Casimir bounds for a Heisenberg magnet on a graph of eight sites and eight bonds

Site i has spin sᵢ and spin vector Sᵢ (ħ = 1). Enclose the lowest eigenvalue E₀ of
  (a) H = S₁·S₂ + S₂·S₃ + S₂·S₄ + S₃·S₅ + S₄·S₆ + S₅·S₇ + S₆·S₇ + S₇·S₈, with all spins 1
  (b) H = 4S₁·S₂ + S₂·S₃ + S₂·S₄ + 2S₃·S₅ + 2S₄·S₆ + S₅·S₇ + S₆·S₇ + 4S₇·S₈, with all spins 1
  (c) H = S₁·S₂ + 2S₂·S₃ + 2S₂·S₄ − S₃·S₅ − S₄·S₆ + 2S₅·S₇ + 2S₆·S₇ + S₇·S₈, with spin 1/2 on sites 1 and 8; 5/2 on sites 2, 3, 4, 5, 6 and 7
  (d) H = S₁·S₂ + S₂·S₃ + S₂·S₄ + S₃·S₅ + S₄·S₆ + S₅·S₇ + S₆·S₇ + S₇·S₈, with spin 2 on sites 1, 2, 7 and 8; 3/2 on sites 3, 4, 5 and 6

Bounds are rounded outwards (lower ones down, upper ones up). Percentages come from the rounded numbers as printed.

(a) Giving each term its own lowest eigenvalue, E₀ ≥ −16. Larger blocks can do better, and the addition of angular momenta solves some of them.

If the spins of two groups of sites add up to p ≥ q, the scalar product of their spin vectors is at least −q(p + 1). Allowing stars (a site with some of its neighbours), write H as the sum of the left sides in
  S₃·S₅ ≥ −1·2 = −2
  S₄·S₆ ≥ −2
  S₂·(S₁ + S₃ + S₄) ≥ −1·4 = −4
  S₇·(S₅ + S₆ + S₈) ≥ −4
So E₀ ≥ −12.

For an upper bound, take the state with
  S₁ + S₃ + S₄ (spin 3) and S₂ coupled to spin 2 down, with scalar product −4 and ⟨S₁ᶻ⟩ = ⟨S₃ᶻ⟩ = ⟨S₄ᶻ⟩ = −8/9, ⟨S₂ᶻ⟩ = 2/3
  S₇ and S₅ + S₆ + S₈ (spin 3) coupled to spin 2 up, with scalar product −4 and ⟨S₅ᶻ⟩ = ⟨S₆ᶻ⟩ = ⟨S₈ᶻ⟩ = 8/9, ⟨S₇ᶻ⟩ = −2/3
In a group of sites at its largest spin p, Sᵢ acts as sᵢ/p times the group's spin, and an inner bond gives sᵢsⱼ. The moments follow from a rule: if spins p and q are coupled to total spin S with Sᶻ = S, the first has the mean z component [S(S+1) + p(p+1) − q(q+1)]/(2S + 2). A bond between separate factors of the state gives ⟨Sᵢᶻ⟩⟨Sⱼᶻ⟩. This gives ⟨H⟩ = −4/3 − 4/3 − 4/3 + (−8/9)·(8/9) + (−8/9)·(8/9) − 4/3 − 4/3 − 4/3 = −776/81 ≤ −9.5802.

Hence −12 ≤ E₀ ≤ −9.5802, a gap of 25% of the trial energy's depth below the spectrum's mean (at 0). Numerically (uncertified) E₀ ≈ −10.8304, so the upper bound has 52% of the slack.

(b) Term by term, E₀ ≥ −32.

Allowing stars, write H as the sum of the left sides in
  3S₁·S₂ ≥ −3·1·2 = −6
  2S₃·S₅ ≥ −2·1·2 = −4
  2S₄·S₆ ≥ −4
  3S₇·S₈ ≥ −6
  S₂·(S₁ + S₃ + S₄) ≥ −4
  S₇·(S₅ + S₆ + S₈) ≥ −4
The shared terms add up: 3 + 1 = 4 for S₁·S₂, S₇·S₈. So E₀ ≥ −28.

For an upper bound, take the state with
  the singlets S₁·S₂ = S₃·S₅ = S₄·S₆ = S₇·S₈ = −2
This gives ⟨H⟩ = 4·(−2) + 2·(−2) + 2·(−2) + 4·(−2) = −24.

Hence −28 ≤ E₀ ≤ −24, a gap of 17% of the trial energy's depth below the spectrum's mean (at 0). Numerically E₀ ≈ −24.9998, so the lower bound has 75% of the slack.

(c) Term by term, E₀ ≥ −86.

Allowing stars, write H as the sum of the left sides in
  −S₃·S₅ ≥ −25/4
  −S₄·S₆ ≥ −25/4
  S₂·(S₃ + S₄) ≥ −(5/2)·6 = −15
  S₂·(S₁ + S₃ + S₄) ≥ −(5/2)·(13/2) = −65/4
  S₇·(S₅ + S₆) ≥ −15
  S₇·(S₅ + S₆ + S₈) ≥ −65/4
Here 1 + 1 = 2 for S₂·S₃, S₂·S₄, S₅·S₇, S₆·S₇. So E₀ ≥ −75.

For an upper bound, take the state with
  S₁ + S₃ + S₄ (spin 11/2) and S₂ coupled to spin 3 down, with scalar product −65/4 and ⟨S₁ᶻ⟩ = −39/88, ⟨S₂ᶻ⟩ = 15/8, ⟨S₃ᶻ⟩ = ⟨S₄ᶻ⟩ = −195/88
  S₇ and S₅ + S₆ + S₈ (spin 11/2) coupled to spin 3 down, with scalar product −65/4 and ⟨S₅ᶻ⟩ = ⟨S₆ᶻ⟩ = −195/88, ⟨S₇ᶻ⟩ = 15/8, ⟨S₈ᶻ⟩ = −39/88
This gives ⟨H⟩ = −65/44 + 2·(−325/44) + 2·(−325/44) − (−195/88)·(−195/88) − (−195/88)·(−195/88) + 2·(−325/44) + 2·(−325/44) − 65/44 ≤ −71.8659.

Hence −75 ≤ E₀ ≤ −71.8659, a gap of 4.4% of the trial energy's depth below the spectrum's mean (at 0).

(d) Term by term, E₀ ≥ −75/2.

Allowing stars, write H as the sum of the left sides in
  S₃·S₅ ≥ −(3/2)·(5/2) = −15/4
  S₄·S₆ ≥ −15/4
  S₂·(S₁ + S₃ + S₄) ≥ −2·6 = −12
  S₇·(S₅ + S₆ + S₈) ≥ −12
So E₀ ≥ −63/2 = −31.5.

For an upper bound, take the state with
  S₁ + S₃ + S₄ (spin 5) and S₂ coupled to spin 3 down, with scalar product −12 and ⟨S₁ᶻ⟩ = −9/5, ⟨S₂ᶻ⟩ = 3/2, ⟨S₃ᶻ⟩ = ⟨S₄ᶻ⟩ = −27/20
  S₇ and S₅ + S₆ + S₈ (spin 5) coupled to spin 3 up, with scalar product −12 and ⟨S₅ᶻ⟩ = ⟨S₆ᶻ⟩ = 27/20, ⟨S₇ᶻ⟩ = −3/2, ⟨S₈ᶻ⟩ = 9/5
This gives ⟨H⟩ = −24/5 − 18/5 − 18/5 + (−27/20)·(27/20) + (−27/20)·(27/20) − 18/5 − 18/5 − 24/5 = −27.645.

Hence −31.5 ≤ E₀ ≤ −27.645, a gap of 14% of the trial energy's depth below the spectrum's mean (at 0).